Concavity in a coupling for Rydberg atoms with blockade on a graph of five sites and five bonds

The bonds ⟨ij⟩ are 1–2, 2–3, 2–4, 2–5, 4–5. Each atom is 0 or 1 (excited, at energy δ), and bonded atoms are never both excited. Each allowed flip has amplitude −g. Bound the lowest eigenvalue E(δ) over the whole range given, and at its midpoint the ground-state mean O of dH/dδ, which is the number of excited sites.
  (a) g = 1; −9 ≤ δ ≤ −3
  (b) g = 3; −1 ≤ δ ≤ 5
  (c) g = 3 on sites 1, 3 and 2 elsewhere; −2 ≤ δ ≤ 4

Bounds are rounded outwards (lower ones down, upper ones up). Percentages come from the rounded numbers as printed.

(a) No off-diagonal element is positive, so by Perron–Frobenius some ground state is nonnegative and has every symmetry. Up to the site permutations (1 3) and (4 5), the amplitudes (with their weights) are ψ₁ on 00000 (1), ψ₂ on 10000 (2), ψ₃ on 01000 (1), ψ₄ on 00010 (2), ψ₅ on 10100 (1), ψ₆ on 10010 (4), ψ₇ on 10110 (2). The weight w counts the configurations that share an amplitude. H is symmetric for the squared norm Σ wψ², and ⟨H⟩ = Σ wψ(Hψ)/Σ wψ². On the amplitudes, H acts as
  (Hψ)₁ = −2ψ₂ − ψ₃ − 2ψ₄
  (Hψ)₂ = −ψ₁ + δψ₂ − ψ₅ − 2ψ₆
  (Hψ)₃ = −ψ₁ + δψ₃
  (Hψ)₄ = −ψ₁ + δψ₄ − 2ψ₆
  (Hψ)₅ = −2ψ₂ + 2δψ₅ − 2ψ₇
  (Hψ)₆ = −ψ₂ − ψ₄ + 2δψ₆ − ψ₇
  (Hψ)₇ = −ψ₅ − 2ψ₆ + 3δψ₇

For any positive ψ, the lowest level is a weighted average of the entry-by-entry ratios Hψ/ψ, as the overlap of ψ with that nonnegative ground state shows. So the least ratio is a lower bound (Barta). Barta's bound at the two ends:
  at δ = −9, ψ = (1, 2, 1, 1, 12, 6, 53) gives Hψ = (−7, −43, −10, −22, −326, −164, −1455) and E ≥ −1455/53 ≥ −27.46
  at δ = −3, ψ = (3, 7, 1, 4, 22, 12, 39) gives Hψ = (−23, −70, −6, −39, −224, −122, −397) and E ≥ −112/11 ≥ −10.19
A minimum of linear functions is concave, so in between E lies above the chord through these bounds: E ≥ −1.558 + 2.878δ, with its left end kept and its slope rounded down.

The trial state (0, 1, 0, 0, 4, 2, 13) gives
  E ≤ [−16 − 112 − 112 − 208 + (2 + 32 + 32 + 1014)δ]/(2 + 16 + 16 + 338) = (−448 + 1080δ)/372,
so −18.826 ≤ E(−6) ≤ −18.62. The midpoint's ground state is a trial state at both ends, so E(midpoint ± s) ≤ E(midpoint) ± sO. Thus (−10.19 + 18.62)/3 ≤ O ≤ (−18.62 + 27.46)/3, or 2.810 ≤ O ≤ 2.947. Numerically (uncertified) E(−6) ≈ −18.641 and O ≈ 2.901, so the range is 4.7% of |O|.

(b) Now
  (Hψ)₁ = −6ψ₂ − 3ψ₃ − 6ψ₄
  (Hψ)₂ = −3ψ₁ + δψ₂ − 3ψ₅ − 6ψ₆
  (Hψ)₃ = −3ψ₁ + δψ₃
  (Hψ)₄ = −3ψ₁ + δψ₄ − 6ψ₆
  (Hψ)₅ = −6ψ₂ + 2δψ₅ − 6ψ₇
  (Hψ)₆ = −3ψ₂ − 3ψ₄ + 2δψ₆ − 3ψ₇
  (Hψ)₇ = −3ψ₅ − 6ψ₆ + 3δψ₇

Barta's bound at the two ends:
  at δ = −1, ψ = (35, 38, 10, 26, 44, 30, 35) gives Hψ = (−414, −455, −115, −311, −526, −357, −417) and E ≥ −455/38 ≥ −11.98
  at δ = 5, ψ = (39, 17, 11, 15, 8, 7, 4) gives Hψ = (−225, −98, −62, −84, −46, −38, −6) and E ≥ −75/13 ≥ −5.77
The chord gives E ≥ −10.945 + 1.035δ.

The trial state (11, 7, 3, 6, 5, 4, 3) gives
  E ≤ [−957 − 1008 − 99 − 684 − 300 − 768 − 234 + (98 + 9 + 72 + 50 + 128 + 54)δ]/(121 + 98 + 9 + 72 + 25 + 64 + 18) = (−4050 + 411δ)/407,
so −8.875 ≤ E(2) ≤ −7.93. The ends then give (−5.77 + 7.93)/3 ≤ O ≤ (−7.93 + 11.98)/3, or 0.720 ≤ O ≤ 1.350. Numerically E(2) ≈ −7.943 and O ≈ 0.992, so the range is 64% of |O|.

(c) Now
  (Hψ)₁ = −6ψ₂ − 2ψ₃ − 4ψ₄
  (Hψ)₂ = −3ψ₁ + δψ₂ − 3ψ₅ − 4ψ₆
  (Hψ)₃ = −2ψ₁ + δψ₃
  (Hψ)₄ = −2ψ₁ + δψ₄ − 6ψ₆
  (Hψ)₅ = −6ψ₂ + 2δψ₅ − 4ψ₇
  (Hψ)₆ = −2ψ₂ − 3ψ₄ + 2δψ₆ − 3ψ₇
  (Hψ)₇ = −2ψ₅ − 6ψ₆ + 3δψ₇

Barta's bound at the two ends:
  at δ = −2, ψ = (30, 40, 6, 29, 55, 40, 55) gives Hψ = (−368, −495, −72, −358, −680, −492, −680) and E ≥ −99/8 ≥ −12.38
  at δ = 4, ψ = (59, 30, 14, 21, 16, 11, 6) gives Hψ = (−292, −149, −62, −100, −76, −53, −26) and E ≥ −149/30 ≥ −4.97
The chord gives E ≥ −9.91 + 1.235δ.

The trial state (15, 12, 4, 8, 10, 7, 6) gives
  E ≤ [−1680 − 2472 − 120 − 1152 − 960 − 1848 − 744 + (288 + 16 + 128 + 200 + 392 + 216)δ]/(225 + 288 + 16 + 128 + 100 + 196 + 72) = (−8976 + 1240δ)/1025,
so −8.675 ≤ E(1) ≤ −7.54. The ends then give (−4.97 + 7.54)/3 ≤ O ≤ (−7.54 + 12.38)/3, or 0.856 ≤ O ≤ 1.614. Numerically E(1) ≈ −7.553 and O ≈ 1.206, so the range is 63% of |O|.